Do the charges −1, −0.95 and 1.1 bind at masses 1, 2/3 and 1/2?

In the 3D continuum (ħ = 1), three particles with masses 1, 2/3 and 1/2 and charges −1, −0.95 and 1.1 have
H = p₁²/2 + 3p₂²/4 + p₃² + 0.95/r₁₂ − 1.1/r₁₃ − 1.045/r₂₃.
E is the bottom of the spectrum at zero total momentum.

Final and intermediate bounds are rounded outwards (lower ones down, upper ones up), with their coefficients rounded in the safe direction. Percentages come from the printed numbers.

1. The threshold. The atom 13 has reduced mass 1/3 and energy −121/600 and the atom 23 has reduced mass 2/7 and energy −43681/280000, so binding means E < −121/600 ≈ −0.20167. Far away, particle 2 feels −0.095/r, which guarantees some binding but not how much.

2. One exponential. Any state's mean energy bounds E from above. Put r₁₂ = x + y, r₁₃ = x + z, r₂₃ = y + z, with volume r₁₂r₁₃r₂₃ dx dy dz. For the weight exp(−αx − βy − γz), let Π = αβγ. In units of 1/Π³, the overlap (the integral of 1) is 2(α + β + γ)(αβ + αγ + βγ) − 4Π, and the integral of 1/r₁₂ is 2α²β² + (α + β + γ)Π. By parts, ψ = e^(−F) has ⟨p²⟩ = ⟨∇²F⟩/2. Between two exponentials with exponents a, b and a′, b′ at a particle, its p² gives (a + b)(a′ + b′) − (ab′ + a′b)(1 − cos θ), with θ the angle there, and the integral of 1 − cos θ₁ is 4α²(β + γ). Take ψ = exp(−r₁₂/2 − 7r₁₃ − r₂₃/2).
ψ² has (α, β, γ) = (15, 2, 15), Π = 450 and overlap 2·32·285 − 4·450 = 16440. 1/r₁₂ gives 2·30² + 14400 = 16200, 1/r₁₃ gives 2·225² + 14400 = 115650 and 1/r₂₃ gives 2·30² + 14400 = 16200.
Then p₁² gives (1/2)·16200 + 7·115650 = 817650, p₂² gives (1/2)·16200 + (1/2)·16200 = 16200 and p₃² gives 7·115650 + (1/2)·16200 = 817650. The kinetic energy is (1/2)·817650 + (3/4)·16200 + 817650 = 1238625 and the net attraction is −0.95·16200 + 1.1·115650 + 1.045·16200 = 128754.
Multiplying the exponents by λ gives ⟨H⟩ ≤ 75.3422λ² − 7.83175λ. At λ ≈ 0.05197, E ≤ −7.83175²/(4·75.3422) ≤ −0.20352. That is 0.92% below −121/600.

3. Two exponentials. Take ψ = φ + χ, with φ = exp(r₁₂ − 6r₁₃ − 9r₂₃) and χ = exp(−r₁₂ − 10r₁₃ − r₂₃).
φ² has (α, β, γ) = (10, 16, 30), Π = 4800 and overlap 2·56·940 − 4·4800 = 86080. 1/r₁₂ gives 2·160² + 268800 = 320000, 1/r₁₃ gives 2·300² + 268800 = 448800 and 1/r₂₃ gives 2·480² + 268800 = 729600.
Then p₁² gives −320000 + 6·448800 = 2372800, p₂² gives −320000 + 9·729600 = 6246400 and p₃² gives 6·448800 + 9·729600 = 9259200. The kinetic energy is (1/2)·2372800 + (3/4)·6246400 + 9259200 = 15130400 and the net attraction is −0.95·320000 + 1.1·448800 + 1.045·729600 = 952112.
φχ has (α, β, γ) = (16, 10, 26), Π = 4160 and overlap 2·52·836 − 4·4160 = 70304. 1/r₁₂ gives 2·160² + 216320 = 267520, 1/r₁₃ gives 2·416² + 216320 = 562432 and 1/r₂₃ gives 2·260² + 216320 = 351520. The three 1 − cos θ give 36864, 16800 and 70304.
Then p₁² gives 55·70304 + 4·36864 = 4014176, p₂² gives 16·70304 − 8·16800 = 990464 and p₃² gives 165·70304 − 96·70304 = 4850976. The kinetic energy is (1/2)·4014176 + (3/4)·990464 + 4850976 = 7600912 and the net attraction is −0.95·267520 + 1.1·562432 + 1.045·351520 = 731869.6.
χ² has (α, β, γ) = (22, 4, 22), Π = 1936 and overlap 2·48·660 − 4·1936 = 55616. 1/r₁₂ gives 2·88² + 92928 = 108416, 1/r₁₃ gives 2·484² + 92928 = 561440 and 1/r₂₃ gives 2·88² + 92928 = 108416.
Then p₁² gives 108416 + 10·561440 = 5722816, p₂² gives 108416 + 108416 = 216832 and p₃² gives 10·561440 + 108416 = 5722816. The kinetic energy is (1/2)·5722816 + (3/4)·216832 + 5722816 = 8746848 and the net attraction is −0.95·108416 + 1.1·561440 + 1.045·108416 = 627883.52.
Relative to φ², the other two have the weights 2·(15/13)³ ≈ 3.072371 and (300/121)³ ≈ 15.24080. The sums are about 1149712 for the norm, 171792200 for the kinetic energy and 12770130 for the attraction.
Multiplying the exponents by λ gives ⟨H⟩ ≤ 149.422λ² − 11.1072λ. At λ ≈ 0.03717, E ≤ −11.1072²/(4·149.422) ≤ −0.20641.

Result: E ≤ −0.20641. The system is bound by at least 0.20641 − 121/600 ≥ 0.00474, or about 2.4% of the atom's binding energy. A large basis gives −0.20940 (uncertified), so the proof finds about 61% of the binding.
Step 3's state has ⟨1/r₁₂⟩ ≤ 0.0904, ⟨1/r₁₃⟩ ≈ 0.347 and ⟨1/r₂₃⟩ ≈ 0.112. So it stays below −121/600 while the coefficient of 1/r₁₂ is under 0.95 + 0.00474/0.0904 ≥ 1.002.

Second case. Three particles with masses 1, 2/3 and 1/2 and charges −1, −1.05 and 1.1 have
H = p₁²/2 + 3p₂²/4 + p₃² + 1.05/r₁₂ − 1.1/r₁₃ − 1.155/r₂₃.

1. The threshold. The atom 13 has reduced mass 1/3 and energy −121/600 and the atom 23 has reduced mass 2/7 and energy −0.190575, so binding means E < −121/600 ≈ −0.20167. Far away, particle 2 feels −0.105/r, which guarantees some binding but not how much.

2. One exponential. Take ψ = exp(−r₁₂/2 − 7r₁₃ − r₂₃/2).
ψ² has (α, β, γ) = (15, 2, 15), Π = 450 and overlap 2·32·285 − 4·450 = 16440. 1/r₁₂ gives 2·30² + 14400 = 16200, 1/r₁₃ gives 2·225² + 14400 = 115650 and 1/r₂₃ gives 2·30² + 14400 = 16200.
Then p₁² gives (1/2)·16200 + 7·115650 = 817650, p₂² gives (1/2)·16200 + (1/2)·16200 = 16200 and p₃² gives 7·115650 + (1/2)·16200 = 817650. The kinetic energy is (1/2)·817650 + (3/4)·16200 + 817650 = 1238625 and the net attraction is −1.05·16200 + 1.1·115650 + 1.155·16200 = 128916.
Multiplying the exponents by λ gives ⟨H⟩ ≤ 75.3422λ² − 7.84160λ. At λ ≈ 0.05204, E ≤ −7.84160²/(4·75.3422) ≤ −0.20403. That is 1.2% below −121/600.

3. Two exponentials. Take ψ = φ + 0.9χ, with φ = exp(−r₁₂ − 11r₁₃ − 2r₂₃) and χ = exp(−4r₁₃ − 10r₂₃).
φ² has (α, β, γ) = (24, 6, 26), Π = 3744 and overlap 2·56·924 − 4·3744 = 88512. 1/r₁₂ gives 2·144² + 209664 = 251136, 1/r₁₃ gives 2·624² + 209664 = 988416 and 1/r₂₃ gives 2·156² + 209664 = 258336.
Then p₁² gives 251136 + 11·988416 = 11123712, p₂² gives 251136 + 2·258336 = 767808 and p₃² gives 11·988416 + 2·258336 = 11389248. The kinetic energy is (1/2)·11123712 + (3/4)·767808 + 11389248 = 17526960 and the net attraction is −1.05·251136 + 1.1·988416 + 1.155·258336 = 1121942.88.
φχ has (α, β, γ) = (16, 13, 27), Π = 5616 and overlap 2·56·991 − 4·5616 = 88528. 1/r₁₂ gives 2·208² + 314496 = 401024, 1/r₁₃ gives 2·432² + 314496 = 687744 and 1/r₂₃ gives 2·351² + 314496 = 560898. The three 1 − cos θ give 40960, 29068 and 84564.
Then p₁² gives 48·88528 − 4·40960 = 4085504, p₂² gives 30·88528 − 10·29068 = 2365160 and p₃² gives 182·88528 − 118·84564 = 6133544. The kinetic energy is (1/2)·4085504 + (3/4)·2365160 + 6133544 = 9950166 and the net attraction is −1.05·401024 + 1.1·687744 + 1.155·560898 = 983280.39.
χ² has (α, β, γ) = (8, 20, 28), Π = 4480 and overlap 2·56·944 − 4·4480 = 87808. 1/r₁₂ gives 2·160² + 250880 = 302080, 1/r₁₃ gives 2·224² + 250880 = 351232 and 1/r₂₃ gives 2·560² + 250880 = 878080.
Then p₁² gives 4·351232 = 1404928, p₂² gives 10·878080 = 8780800 and p₃² gives 4·351232 + 10·878080 = 10185728. The kinetic energy is (1/2)·1404928 + (3/4)·8780800 + 10185728 = 17473792 and the net attraction is −1.05·302080 + 1.1·351232 + 1.155·878080 = 1083353.6.
Relative to φ², the other two have the weights 1.8·(2/3)³ = 8/15 and 0.81·(117/140)³ ≈ 0.4727793. The sums are about 177241 for the norm, 31095000 for the kinetic energy and 2158550 for the attraction.
Multiplying the exponents by λ gives ⟨H⟩ ≤ 175.440λ² − 12.1786λ. At λ ≈ 0.03471, E ≤ −12.1786²/(4·175.440) ≤ −0.21135.

Result: E ≤ −0.21135. The system is bound by at least 0.21135 − 121/600 ≥ 0.00968, or about 4.8% of the atom's binding energy. A large basis gives −0.21697 (uncertified), so the proof finds about 63% of the binding.
Step 3's state has ⟨1/r₁₂⟩ ≤ 0.120, ⟨1/r₁₃⟩ ≈ 0.298 and ⟨1/r₂₃⟩ ≈ 0.190. So it stays below −121/600 while the coefficient of 1/r₁₂ is under 1.05 + 0.00968/0.120 ≥ 1.130.